He⁺ beside a point charge of −1 at a separation of 0.4: a moment bootstrap for the energy, and which identities to add

An electron moves around two fixed point charges on the z axis: A, of charge 2, at z = −0.2, and B, of charge −1, at z = 0.2. Its distances are a from A and b from B. E is the ground-state energy. In atomic units, without the constant Coulomb energy between A and B,
  H = −∇²/2 + V, with V = 1/b − 2/a.
A large variational calculation gives E ≈ −0.666873 (computed), and the continuum starts at 0. The task is to prove a lower bound without a basis set.

Use the prolate spheroidal coordinates λ = 5(a + b)/2 and μ = 5(a − b)/2, and let p = λ² − μ², so that λ ≥ 1, −1 ≤ μ ≤ 1 and V = 15μ/p − 5λ/p. The lowest state is unique and has no nodes, so it is a function of λ and μ. With Δ = ∇²,
  |∇λ|² = 25(λ² − 1)/p, |∇μ|² = 25(1 − μ²)/p, ∇λ·∇μ = 0, Δλ = 50λ/p, Δμ = −50μ/p.

Let ψ be the lowest state, ⟨X⟩ the mean of X with weight |ψ|², and g = ∇ ln ψ. For any function f, ⟨f(H − E)⟩ = 0, which after integrating by parts reads
  ⟨f|g|²/2 + f(V − E) − Δf/4⟩ = 0.
For any vector field Y, integrating by parts gives
  ⟨Y·g + div Y/2⟩ = 0,
where div(h∇v) = ∇h·∇v + hΔv. Here Y and ∇f must stay bounded near the charges, have no jumps, and grow at most like a power, so that no boundary term is left. The bootstrap keeps a few of these identities, forgets that they come from a wave function, and allows any probability distribution of the configuration and of g that satisfies them. The bound is the lowest energy of any allowed distribution. An identity that this distribution already satisfies can't improve it alone. One that it violates may not either, if other distributions tie with it. To prove a bound, add the identities with multipliers, so that f and Y become sums. Completing the square in g gives
  ⟨f(V − E) − Δf/4 + div Y/2 − |Y|²/(2f)⟩ ≤ 0, provided that f ≥ 0.
So if the function in these brackets is nowhere negative with E₀ in place of E, then (E − E₀)⟨f⟩ ≥ 0, and E ≥ E₀. “Proved” means that this was verified rigorously for all configurations by Bernstein subdivision. Proved bounds are rounded down, and the gaps and their percentages come from the bounds and E as printed. Limits are for ε → 0⁺, and a vanishing probability can still add to a mean that is large there. The distributions are rounded, so they meet even the kept identities only to within about 3% of their terms.

Each round scans a list of 28 simple identities for single additions, taking each f with its matching Y. It also looks for groups, by adding all the identities up to some degree and, if they gain, dropping the least useful in turn. It sets aside additions that gain too little, are numerically doubtful, or would bring more than 6 new identities or 17 in all. Of the rest it keeps the one with the largest estimate of ln(old gap/new gap)/(n + 1), even if another has a better bound. Here n is the number of identities added, and the gap is to the computed E. Any other additions shown are picked afterwards, and only if their bounds are worse and don't nearly tie. The tests on the distributions also come afterwards, and play no part in the choice.

Start with (1) and (2):
  (1) f = 1: ⟨|g|²⟩/2 + 15⟨μ/p⟩ − 5⟨λ/p⟩ − E = 0.
  (2) Y = ∇λ: ⟨∇λ·g⟩ + 25⟨λ/p⟩ = 0.
With f = 1 and Y = 0.8∇λ, E ≥ −8 is proved, which leaves a gap of 7.3 to the computed E.
The allowed distribution with the lowest energy is about this one (computed), which no wave function has:
  probability 1 at λ = 1/ε + 1, μ = 0 (far away, in the midplane), with g = −0.8∇λ
  probability 1.6ε at λ = 1, μ = ε − 1 (at A), with g = −0.8∇λ

Round 1. Some of the candidate identities, tested on this distribution with E = −8:
  (3) Y = μ∇λ: ⟨μ∇λ·g⟩ + 25⟨λμ/p⟩ = 0.
    Here the left side is 0 − 20.0 ≈ −20.0.
  (4) Y = ∇μ: ⟨∇μ·g⟩ − 25⟨μ/p⟩ = 0.
    Here the left side is 0 + 20.0 ≈ 20.0.
  (5) f = λ: ⟨λ|g|²⟩/2 − 25⟨λ/p⟩/2 − 5⟨λ²/p⟩ + 15⟨λμ/p⟩ − E⟨λ⟩ = 0.
    Here the left side tends to +∞.
  (6) Y = λ∇λ: ⟨λ∇λ·g⟩ + 75⟨λ²/p⟩/2 − 25⟨1/p⟩/2 = 0.
    Here the left side tends to −∞.
  (7) f = μ: ⟨μ|g|²⟩/2 + 25⟨μ/p⟩/2 − 5⟨λμ/p⟩ + 15⟨μ²/p⟩ − E⟨μ⟩ = 0.
    Here the left side is 0 − 10.0 + 4.0 + 12.0 + 0 ≈ 6.0.
Adding identities to those kept so far would give (computed):
  (3): no gain (meaning under about 1% of what is left to gain)
  (4): E ≥ −1.2
  (5) and (6): E ≥ −3.7
  (3) and (7): E ≥ −4.5
Keep (4). With f = 1 and Y = 0.306∇λ + 0.52∇μ, E ≥ −1.19 is proved, which leaves a gap of 0.52.
The allowed distribution with the lowest energy is about this one (computed), which no wave function has:
  probability 0.8 at λ = 1/ε + 1, μ = 0 (far away, in the midplane), with g = −0.306∇λ − 0.52∇μ
  probability 0.2 at λ = 1, μ = −0.43 (between A and B, 0.11 from A), with g = −0.306∇λ − 0.52∇μ

Round 2. Some of the candidate identities, tested on this distribution with E = −1.19:
  (3) as above.
    Here the left side is 0 − 2.64 ≈ −2.64.
  (8) Y = λ∇μ: ⟨λ∇μ·g⟩ − 25⟨λμ/p⟩ = 0.
    Here the left side is −2.60 + 2.64 ≈ 0.04.
  (9) f = μ²: ⟨μ²|g|²⟩/2 − 25⟨1/p⟩/2 + 75⟨μ²/p⟩/2 − 5⟨λμ²/p⟩ + 15⟨μ³/p⟩ − E⟨μ²⟩ = 0.
    Here the left side is 0.12 − 3.07 + 1.70 − 0.23 − 0.29 + 0.04 ≈ −1.73.
  (10) Y = μ²∇λ: ⟨μ²∇λ·g⟩ + 25⟨λμ²/p⟩ = 0.
    Here the left side is 0 + 1.13 ≈ 1.13.
  (5) as above.
    Here the left side tends to +∞.
Adding identities to those kept so far would give (computed):
  (3): no gain
  (8): no gain
  (9) and (10): E ≥ −1.08
  (5): E ≥ −0.82
Keep (5). With f = 1 + 0.03λ and Y = 0.344∇λ + 0.55∇μ, E ≥ −0.828 is proved, which leaves a gap of 0.16.
The allowed distribution with the lowest energy is about this one (computed), which no wave function has:
  probability 0.9 at λ = 6.4, μ = −1 (on the axis, 1.1 from A), with g = −0.289∇λ − 0.461∇μ
  probability 0.1 at λ = 1, μ = −0.29 (between A and B, 0.14 from A), with g = −0.334∇λ − 0.534∇μ

Round 3. Some of the candidate identities, tested on this distribution with E = −0.828:
  (7) as above.
    Here the left side is −1.04 − 0.68 + 0.88 + 0.48 − 0.77 ≈ −1.13.
  (3) as above.
    Here the left side is 6.50 − 4.40 ≈ 2.10.
  (8) as above.
    Here the left side is −1.34 + 4.40 ≈ 3.06.
Adding identities to those kept so far would give (computed):
  (7): E ≥ −0.759
  (3): E ≥ −0.803
  (8): E ≥ −0.801
Keep (7). With f = 1 + 0.04λ − 0.1μ and Y = 0.348∇λ + 0.559∇μ, E ≥ −0.761 is proved, which leaves a gap of 0.094.
The allowed distribution with the lowest energy is about this one (computed), which no wave function has:
  probability 0.597 at λ = 5.2, μ = −1 (on the axis, 0.84 from A), with g = −0.266∇λ − 0.427∇μ
  probability 0.32 at λ = 7.7, μ = 1 (on the axis, 1.3 from B), with g = −0.288∇λ − 0.463∇μ
  probability 0.083 at λ = 1, μ = −0.28 (between A and B, 0.14 from A), with g = −0.326∇λ − 0.523∇μ

Round 4. Some of the candidate identities, tested on this distribution with E = −0.761:
  (11) Y = μ∇μ: ⟨μ∇μ·g⟩ + 25⟨1/p⟩/2 − 75⟨μ²/p⟩/2 = 0.
    Here the left side is 0.30 + 1.48 − 1.33 ≈ 0.45.
  (3) as above.
    Here the left side is 1.67 − 2.55 ≈ −0.88.
  (12) Y = λμ∇λ: ⟨λμ∇λ·g⟩ + 75⟨λ²μ/p⟩/2 − 25⟨μ/p⟩/2 = 0.
    Here the left side is 2.9 − 12.0 + 0.5 ≈ −8.6.
Adding identities to those kept so far would give (computed):
  (11): E ≥ −0.750
  (3): E ≥ −0.748
  (12): E ≥ −0.742
Keep (12). With f = 1 + 0.041λ − 0.13μ and Y = (0.343 − 0.005λμ)∇λ + 0.546∇μ, E ≥ −0.745 is proved, which leaves a gap of 0.078.
The allowed distribution with the lowest energy is about this one (computed), which no wave function has:
  probability 0.482 at λ = 6, μ = −1 (on the axis, 1.0 from A), with g = −0.271∇λ − 0.397∇μ
  probability 0.45 at λ = 5.6, μ = 0.5 (1.0 from B), with g = −0.283∇λ − 0.469∇μ
  probability 0.068 at λ = 1, μ = −0.21 (between A and B, 0.16 from A), with g = −0.322∇λ − 0.511∇μ
  probability 0.036ε at λ = 1, μ = ε − 1 (at A), with g = −0.297∇λ − 0.466∇μ

Round 5. Some of the candidate identities, tested on this distribution with E = −0.745:
  (3) as above.
    Here the left side is 1.71 − 1.88 ≈ −0.17.
  (8) as above.
    Here the left side is −1.58 + 1.88 ≈ 0.30.
  (13) f = λ²: ⟨λ²|g|²⟩/2 + 25⟨1/p⟩/2 − 75⟨λ²/p⟩/2 − 5⟨λ³/p⟩ + 15⟨λ²μ/p⟩ − E⟨λ²⟩ = 0.
    Here the left side is 30.9 + 1.5 − 38.9 − 28.0 − 4.5 + 23.5 ≈ −15.5.
  (11) as above.
    Here the left side is 0.12 + 1.47 − 1.44 ≈ 0.15.
  (14) f = λ³: ⟨λ³|g|²⟩/2 + 75⟨λ/p⟩/2 − 75⟨λ³/p⟩ − 5⟨λ⁴/p⟩ + 15⟨λ³μ/p⟩ − E⟨λ³⟩ = 0.
    Here the left side is 178 + 9 − 420 − 161 − 26 + 136 ≈ −284.
  (15) Y = μ²∇μ: ⟨μ²∇μ·g⟩ + 25⟨μ/p⟩ − 50⟨μ³/p⟩ = 0.
    Here the left side is −0.07 − 0.99 + 1.53 ≈ 0.47.
  (6) as above.
    Here the left side is −37.0 + 38.9 − 1.5 ≈ 0.4.
Adding identities to those kept so far would give (computed):
  (11): no gain
  (3), (8), (13) and (14): E ≥ −0.698
  (3): no gain
  (15): no gain
  (6): no gain
Keep (3), (8), (13) and (14). Leaving one of them out would give, for example (computed):
  (3), (8) and (13) alone: E ≥ −0.739
  (3), (8) and (14) alone: E ≥ −0.739
With f = 1 + 0.122λ − 0.15μ − 0.0097λ² + 0.0003λ³ and Y = (0.3852 − 0.04μ − 0.0007λμ)∇λ + (0.525 + 0.036λ)∇μ, E ≥ −0.699 is proved, which leaves a gap of 0.032.
The allowed distribution with the lowest energy is about this one (computed), which no wave function has:
  probability 0.622 at λ = 4.6, μ = −0.18 (0.88 from A), with g = −0.278∇λ − 0.489∇μ
  probability 0.2 at λ = 12.6, μ = −0.4 (2.4 from A), with g = −0.244∇λ − 0.59∇μ
  probability 0.14 at λ = 3.5, μ = −1 (on the axis, 0.50 from A), with g = −0.291∇λ − 0.443∇μ
  probability 0.038 at λ = 1, μ = 0.12 (between A and B, 0.18 from B), with g = −0.347∇λ − 0.513∇μ
  probability 0.04ε at λ = 1, μ = ε − 1 (at A), with g = −0.337∇λ − 0.444∇μ

Round 6. Some of the candidate identities, tested on this distribution with E = −0.699:
  (16) Y = λ²∇λ: ⟨λ²∇λ·g⟩ + 50⟨λ³/p⟩ − 25⟨λ/p⟩ = 0.
    Here the left side is −292 + 299 − 6 ≈ 1.
  (9) as above.
    Here the left side is 0.20 − 1.27 + 1.28 − 0.36 − 0.49 + 0.13 ≈ −0.51.
  (6) as above.
    Here the left side is −37.8 + 38.8 − 1.3 ≈ −0.3.
Adding identities to those kept so far would give (computed):
  (16): no gain
  (9): E ≥ −0.690
  (6): E ≥ −0.697
Keep (9). With f = 1 + 0.1183λ − 0.13μ − 0.0095λ² − 0.027μ² + 0.0003λ³ and Y = (0.3767 − 0.031μ − 0.0008λμ)∇λ + (0.5373 + 0.037λ)∇μ, E ≥ −0.691 is proved, which leaves a gap of 0.024.
The allowed distribution with the lowest energy is about this one (computed), which no wave function has:
  probability 0.74 at λ = 4.2, μ = −0.41 (0.76 from A), with g = −0.279∇λ − 0.495∇μ
  probability 0.13 at λ = 13.2, μ = −1 (on the axis, 2.4 from A), with g = −0.246∇λ − 0.604∇μ
  probability 0.1 at λ = 10.6, μ = 0.93 (1.9 from B), with g = −0.243∇λ − 0.664∇μ
  probability 0.02 at λ = 1, μ = 0.44 (between A and B, 0.11 from B), with g = −0.347∇λ − 0.549∇μ
  probability 0.01 at λ = 1, μ = −0.83 (between A and B, 0.034 from A), with g = −0.336∇λ − 0.479∇μ

Round 7. Some of the candidate identities, tested on this distribution with E = −0.691:
  (6) as above.
    Here the left side is −37.6 + 38.8 − 1.3 ≈ −0.1.
  (17) Y = λμ∇μ: ⟨λμ∇μ·g⟩ + 25⟨λ/p⟩/2 − 75⟨λμ²/p⟩/2 = 0.
    Here the left side is 0.71 + 3.18 − 2.81 ≈ 1.08.
  (16) as above.
    Here the left side is −294 + 299 − 6 ≈ −1.
  (18) Y = λ²∇μ: ⟨λ²∇μ·g⟩ − 25⟨λ²μ/p⟩ = 0.
    Here the left side is −8.31 + 8.98 ≈ 0.67.
  (19) Y = λμ²∇λ: ⟨λμ²∇λ·g⟩ + 75⟨λ²μ²/p⟩/2 − 25⟨μ²/p⟩/2 = 0.
    Here the left side is −19.6 + 13.9 − 0.4 ≈ −6.1.
  (20) Y = λ³∇λ: ⟨λ³∇λ·g⟩ + 125⟨λ⁴/p⟩/2 − 75⟨λ²/p⟩/2 = 0.
    Here the left side is −2930 + 2960 − 40 ≈ −10.
  (21) f = λμ: ⟨λμ|g|²⟩/2 + 15⟨λμ²/p⟩ − 5⟨λ²μ/p⟩ − E⟨λμ⟩ = 0.
    Here the left side is −1.92 + 1.12 + 1.80 − 1.38 ≈ −0.38.
  (11) as above.
    Here the left side is 0.16 + 1.26 − 1.33 ≈ 0.09.
  (22) f = λμ²: ⟨λμ²|g|²⟩/2 − 25⟨λ/p⟩/2 + 25⟨λμ²/p⟩ − 5⟨λ²μ²/p⟩ + 15⟨λμ³/p⟩ − E⟨λμ²⟩ = 0.
    Here the left side is 2.57 − 3.18 + 1.87 − 1.85 − 0.46 + 2.19 ≈ 1.14.
Adding identities to those kept so far would give (computed):
  (6), (16), (17), (18), (19) and (20): E ≥ −0.6822
  (21): E ≥ −0.6894
  (11): E ≥ −0.6897
  (19) and (22): E ≥ −0.6889
  (6): E ≥ −0.6897
Keep (6), (16), (17), (18), (19) and (20). Leaving one of them out would give, for example (computed):
  (6), (16), (17), (18) and (19) alone: E ≥ −0.6874
  (6), (16), (17), (18) and (20) alone: E ≥ −0.6859
With f = 1 + 0.279λ − 0.113μ − 0.0365λ² − 0.035μ² + 0.00138λ³ and Y = (0.4534 + 0.013λ − 0.06μ − 0.005λ² + 0.0034λμ + 0.00027λ³ − 0.002λμ²)∇λ + (0.5134 + 0.13λ − 0.009λ² + 0.007λμ)∇μ, E ≥ −0.6826 is proved, which leaves a gap of 0.016.

With 17 identities, the gap is 0.21% of the first one, and 2.4% of the binding energy.